Weighted cluster bounds for the attractive Hubbard model on a chain with triangles, pentagons and five sites per cell at n = 1

Spin-½ electrons move on an infinite one-dimensional lattice with sites A, B, C, D and E in each cell. Each cell's bonds, with the far end's cell offset in brackets, are of four types:
  α: A–C, A–D, B–C, B–D
  β: C–D
  γ: D–E, C–E(1)
  δ: D–C(1)
Coordination numbers are 2 for A, B and E, and 5 for C and D.

  H = −Σ_bonds t T_ij + Σ_sites U d_i,

with T_ij = Σ_σ (c†_iσ c_jσ + h.c.), n_i = n_i↑ + n_i↓ and d_i = n_i↑ n_i↓. Here t = 1 and U = −1. There is n = 1 electron per site, and e is the ground-state energy per site. How well do clusters of 2 to 8 sites, and stars, bound e from below?

Bounds are rounded outwards (lower ones down, upper ones up), and levels are rounded down unless marked “about”. Unless stated otherwise, gaps and percentages come from the printed numbers.

Single bonds. Sharing each site's terms equally among its bonds writes H − μ Σ n_i, with μ = −0.5, as a sum of two-site operators h.
  α, 4 per cell (1 = A, 2 = C): h = −T_12 − 0.5 d_1 − 0.2 d_2 + 0.25 n_1 + 0.1 n_2. With N = 0 to 4 electrons the lowest levels are 0, 0.175 − 0.025√1609 ≥ −0.8279, −1.8327, 0.175 − 0.025√1609 ≥ −0.8279 and 0.
  β, 1 per cell (1 = C, 2 = D): h = −T_12 − 0.2(d_1 + d_2) + 0.1(n_1 + n_2). The levels are 0, −0.9, 0.1 − 0.1√401 ≥ −1.9025, −0.9 and 0.
  γ, 2 per cell (1 = D, 2 = E): h = −T_12 − 0.2 d_1 − 0.5 d_2 + 0.1 n_1 + 0.25 n_2. The levels are 0, 0.175 − 0.025√1609 ≥ −0.8279, −1.8327, 0.175 − 0.025√1609 ≥ −0.8279 and 0.
  δ, 1 per cell (1 = D, 2 = C): the same h as β.
A cell has ⟨Σ n_i⟩ = 5, so e ≥ [4 × (−1.8327) − 1.9025 + 2 × (−1.8327) − 1.9025 − 0.5 × 5]/5 ≥ −3.4603.

Stars. Give each site its own terms, with μ = −0.5, and half of each of its bonds. Its neighbours then enter through a single orbital 2, with hopping ½√(Σt²).
  A and B: Σt² = 2 × 1², so h = −√0.5 T_12 − d_1 + 0.5 n_1, with lowest levels 0, −0.5, 0.25 − 0.25√33 ≥ −1.1862, −0.5 and 0 for N = 0 to 4.
  C and D: Σt² = 5 × 1², so h = −√1.25 T_12 − d_1 + 0.5 n_1, with lowest levels 0, 0.25 − 0.25√21 ≥ −0.8957, −2, 0.25 − 0.25√21 ≥ −0.8957 and 0 for N = 0 to 4.
  E: Σt² = 2 × 1², so h = −√0.5 T_12 − d_1 + 0.5 n_1, with lowest levels 0, −0.5, 0.25 − 0.25√33 ≥ −1.1862, −0.5 and 0 for N = 0 to 4.
So e ≥ [2 × (−1.1862) + 2 × (−2.0000) − 1.1862 − 0.5 × 5]/5 ≥ −2.0118.

Upper bounds come from trial states. Uncorrelated sites, filled at random so as to minimize just the on-site terms, have energy −0.5. A BCS state (on-site pair amplitudes up to 0.28) gives e ≤ −1.6885. Matrix-product states of bond dimension 16, 40 and 100 give e ≤ −1.6519, −1.6899 and −1.6964. A gap is the distance from a lower bound to −1.6964, relative to the energy −0.5 + 1.6964 = 1.1964 gained over the uncorrelated sites.

Anderson's clusters. Averaging a ground state over the lattice's symmetries keeps its energy and gives equivalent terms equal means. The equivalent sites are A ~ B and C ~ D. So if a cluster operator h has the same total coefficient, for each type of term, as one cell of H − μ Σ n_i, then 5e − 5μ = ⟨h⟩, which is at least the lowest level λ of h over all sectors of particle number and Sᶻ. Each bound has its own best μ, and a cluster's means refer to a mixture of the lowest states of h with the right density. Several clusters (I, II, …) may share h, and then their λ add. In equal sharing, each of them counts once for every symmetric copy that it has per cell. The table gives the lower bound on e when each total is shared equally, and when the shares are optimized. Sites are named by position, so B1 is site B of cell 1.
row | sites | shape | bonds | largest sector | equal weights | optimized | gap | seconds
(a) | A0 C0 D0; D0 E0 C1 | triangle; path | 2α 1β; 1γ 1δ | 9 | −2.5268 | −2.3245 | 52% | 0.1
(b) | A0 C0 D0 E0; A0 C0 D0 C1 | triangle, one dangling site; triangle, one dangling site | 2α 1β 1γ; 2α 1β 1δ | 36 | −2.4694 | −2.2667 | 48% | 0.3
(c) | A0 C0 D0 C1 E1 | triangle, two dangling sites | 2α 1β 1γ 1δ | 100 | −2.2426 | −2.1989 | 42% | 0.2
(d) | A0 C0 D0 E0 C1 | triangle, two dangling sites | 2α 1β 1γ 1δ | 100 | −2.2130 | −2.0790 | 32% | 0.2
(e) | A0 B0 C0 D0 C1 E1 | two triangles, two dangling sites | 4α 1β 1γ 1δ | 400 | −1.9927 | −1.9630 | 22% | 0.4
(f) | A0 B0 C0 D0 E0 C1 | two triangles, two dangling sites | 4α 1β 1γ 1δ | 400 | −1.9417 | −1.7906 | 7.9% | 0.4
(g) | A0 B0 C0 D0 C1 D1 E1 | two triangles, 5-ring | 4α 2β 2γ 1δ | 1225 | −2.0082 | −1.8981 | 17% | 1
(h) | C0 A1 B1 C1 D1 E1 C2 | two triangles, three dangling sites | 4α 1β 2γ 1δ | 1225 | −1.9784 | −1.7816 | 7.1% | 1
(i) | A0 B0 C0 D0 A1 C1 D1 E1 | three triangles, 5-ring | 6α 2β 2γ 1δ | 4900 | −1.9751 | −1.8978 | 17% | 9
(j) | D0 A1 B1 C1 D1 E1 C2 E2 | two triangles, four dangling sites | 4α 1β 2γ 2δ | 4900 | −1.7831 | −1.7443 | 4.0% | 3
With equal weights (g), (h) and (i) each lose to some smaller cluster. Optimized, (h) with 7 sites beats every equal-weight row. At equal size, optimized (h) beats (g) and (j) beats (i) despite having fewer bonds.

Number the sites as listed, from 1. Row (a) has bonds α 12 13, β 23 in I and γ 12, δ 13 in II. Its optimized weights, at μ = 0.46, round to
  h on I = −4(T_12 + T_13)/2 − T_23 − 2 d_1 − 0.92 n_1 − 2(n_2 + n_3)/2.
  h on II = −2 T_12 − T_13 − 2.09 d_1 + 0.09 d_3 − d_2 + 0.84 n_1 + 0.24 n_3 − 0.46 n_2.
With 0, 1, 2, … electrons the lowest levels are about 0.00, −4.34, −9.100, −9.100, −9.100, −8.25, −7.84 on I; 0.00, −2.07, −4.827, −4.823, −4.819, −3.03, −1.76 on II. The proved minima give e ≥ [−9.0996 − 4.8267 + 0.46 × 5]/5 ≥ −2.3253. A separate certificate, not shown, has less rounded coefficients, and its own minima over all particle numbers give −2.3245.

Row (e) has bonds α 13 14 23 24, β 34, γ 36, δ 45. Its optimized weights, at μ = −0.47, round to
  h = −2.41(T_13 + T_23)/2 − 1.59(T_14 + T_24)/2 − T_34 − 2 T_36 − T_45 − 2(d_1 + d_2)/2 − 1.34 d_3 − 1.32 d_4 + 0.66 d_5 − d_6 + 0.94(n_1 + n_2)/2 + 0.59 n_3 + 0.59 n_4 − 0.24 n_5 + 0.47 n_6.
The levels are about 0.00, −2.67, −5.69, −6.56, −7.474, −7.40, −7.465, −7.42, −7.449, −6.05, −4.81, −2.31, −0.30. The proved minimum gives e ≥ [−7.4736 − 0.47 × 5]/5 ≥ −1.9648. A separate certificate with less rounded coefficients gives −1.9630.

Row (f) has bonds α 13 14 23 24, β 34, γ 45, δ 46. Its optimized weights, at μ = −0.47, round to
  h = −0.54(T_13 + T_23)/2 − 3.46(T_14 + T_24)/2 − T_34 − 2 T_45 − T_46 − 2(d_1 + d_2)/2 + 0.2 d_3 − 2.23 d_4 + 0.03 d_6 − d_5 + 0.94(n_1 + n_2)/2 − 0.23 n_3 + 1.15 n_4 + 0.02 n_6 + 0.47 n_5.
The levels are about 0.00, −2.85, −6.25, −6.43, −6.605, −6.605, −6.606, −6.599, −6.602, −6.43, −6.23, −2.94, −0.30. The proved minimum gives e ≥ [−6.6062 − 0.47 × 5]/5 ≥ −1.7913. A separate certificate with less rounded coefficients gives −1.7906.

Row (j) has bonds α 24 25 34 35, β 45, γ 48 56, δ 14 57. In its certificate, at μ = −0.48, h is the sum over rows of the coefficient times the average of the operators.
operators | equal share | mean at equal shares (uncertified) | optimized coefficient, rounded
d_i on C and D, total −2:
  d_1, d_7 | 1/2 | 0.74 | 0.05
  d_4, d_5 | 1/2 | 0.21 | −2.05
n_i on C and D, total 0.96:
  n_1, n_7 | 1/2 | 1.56 | 0.01
  n_4, n_5 | 1/2 | 0.89 | 0.95
The terms that leave no choice add −4(T_24 + T_25 + T_34 + T_35)/4 − T_45 − 2(T_48 + T_56)/2 − (T_14 + T_57)/2 − 2(d_2 + d_3)/2 − (d_6 + d_8)/2 + 0.96(n_2 + n_3)/2 + 0.48(n_6 + n_8)/2.
The levels are about 0.00, −2.40, −5.05, −5.61, −6.303, −6.288, −6.317, −6.308, −6.323, −6.306, −6.316, −6.304, −6.288, −4.58, −3.25, −1.57, −0.20. The proved minimum gives e ≥ [−6.3226 − 0.48 × 5]/5 ≥ −1.7446. A separate certificate with less rounded coefficients gives −1.7443. Equal weights let ⟨n_1⟩ exceed ⟨n_4⟩ by 0.67, and the optimum brings both to about 0.89.

Reweighting (j) gains 0.0388, or 45% of its gap at equal weights. By the unrounded bounds of separate runs, reweighting only d_i gives 21% of that gain and only n_i gives 9%.

The gap 0.0479 of (j) splits among the terms of H by the difference of their uncertified means:
term | coefficient per site | mean in the bound | in the best trial state | part of the gap
T_ij on α bonds | −0.8 | 0.841 | 0.884 | −0.034
T_ij on β bonds | −0.2 | 0.655 | 0.718 | −0.013
T_ij on γ bonds | −0.4 | 1.205 | 1.038 | 0.067
T_ij on δ bonds | −0.2 | 0.655 | 0.591 | 0.013
d_i on A and B | −0.4 | 0.295 | 0.305 | −0.004
d_i on C and D | −0.4 | 0.216 | 0.200 | 0.006
d_i on E | −0.2 | 0.617 | 0.552 | 0.013

Result: −1.7443 ≤ e ≤ −1.6964, a gap of 4.0%. The lower bound comes from the separate certificate for row (j).